Frustrating spins 1/2 on a doubly bridged pair of triangles

All 6 sites have spin s = 1/2. H = Σ J Sᵢ·Sⱼ over 8 bonds:
J = 2 on 2–5, 3–4
J = 1 on 1–2, 2–3, 4–5, 4–6
J = x on 1–3, 5–6
As x rises from 0, bound the first point x* at which the ground state's total spin changes.

Bounds are rounded outwards (lower ones down, upper ones up), and the intercepts and slopes of the states' lines are rounded up. Percentages come from the printed bounds.

Write H = A + xB. For x ≤ 0, Lieb–Mattis applies to the sublattices {1,3,5,6} and {2,4}, of spins 4×1/2 = 2 and 2×1/2 = 1, so S = 1. Let E be the lowest energy with S = 1, and F that of the other 3 sectors. Certified diagonalization (<0.1 s) gives, at x = 0:
S | multiplets | energy ≥ | slope ⟨B⟩ ≤
0 | 5 | −3.343 | −0.231
1 | 9 | −3.491 | 0.293
2 | 5 | −1.323 | 0.378
3 | 1 | 1.999 | 0.501

Split B into solvable pieces:
  S₁·S₃ ≥ −(1/2)×(1/2 + 1) = −0.75; likewise S₅·S₆
So B ≥ −2×0.75 = −1.5. By Weyl, F ≥ −3.343 − 1.5x while E's state at x = 0 gives E ≤ −3.49 + 0.293x, so x* ≥ 0.147/1.793 ≥ 0.0819.

E and F are concave, so they lie above their chords and below their states' lines ⟨A⟩ + x⟨B⟩. The spin holds while one of E's lines is under F's chords, and has changed once one of F's lines is under E's chords. A coarse scan first finds the spin changed at x = 0.5, so start there.
x = 0.5: E ≥ −3.375 with line −3.451 + 0.153x, and F ≥ −3.501 (S = 0) with line −3.302 − 0.395x.
  −3.49 + 0.293x minus F's chord is −0.147 at 0 and 0.1575 at 0.5, so x* ≥ 0.5×0.147/0.3045 ≥ 0.241.
  −3.302 − 0.395x minus E's chord is 0.189 at 0 and −0.1245 at 0.5, so x* ≤ 0.5×0.189/0.3135 ≤ 0.302.
x = 0.27: E ≥ −3.42 with line −3.481 + 0.231x, and F ≥ −3.418 (S = 0) with line −3.33 − 0.321x.
  [0, 0.27] is safe: at worst, at 0.27, −3.4186 < −3.4180.
  −3.481 + 0.231x minus F's chord is −0.00063 at 0.27 and 0.1355 at 0.5, so x* ≥ 0.27 + 0.23×0.00063/0.13613 ≥ 0.2710.
  −3.33 − 0.321x minus E's chord is 0.00333 at 0.27 and −0.1155 at 0.5, so x* ≤ 0.27 + 0.23×0.00333/0.11883 ≤ 0.2765.
x = 0.28: E ≥ −3.4171 with line −3.4807 + 0.2275x, and F ≥ −3.421 (S = 0) with line −3.3299 − 0.3247x.
  −3.4807 + 0.2275x minus F's chord is −0.001275 at 0.27 and 0.004 at 0.28, so x* ≥ 0.27 + 0.01×0.001275/0.005275 ≥ 0.2724.
  −3.3299 − 0.3247x minus E's chord is 0.002431 at 0.27 and −0.003716 at 0.28, so x* ≤ 0.27 + 0.01×0.002431/0.006147 ≤ 0.2740.
x = 0.273: E ≥ −3.4187 with line −3.4812 + 0.2294x, and F ≥ −3.4187 (S = 0) with line −3.3306 − 0.3224x.
  −3.4807 + 0.2275x minus F's chord is −0.001275 at 0.27 and 0.0001075 at 0.273, so x* ≥ 0.27 + 0.003×0.001275/0.0013825 ≥ 0.2727.
  −3.3306 − 0.3224x minus E's chord is 0.0000848 at 0.273 and −0.003772 at 0.28, so x* ≤ 0.273 + 0.007×0.0000848/0.0038568 ≤ 0.2732.

So 0.2727 ≤ x* ≤ 0.2732. The width is 0.18% of the lower end, and Weyl's bound reached 30% of that end. To first order in x, S = 0 would cross at (−3.343 + 3.491)/(0.293 + 0.231) ≈ 0.282. Classical spins start to cant near 0.500. Further diagonalization finds a ground state with S = 0 at x = 0.274, 0.5, 1, 1.5, 2, 3, 5 and 10.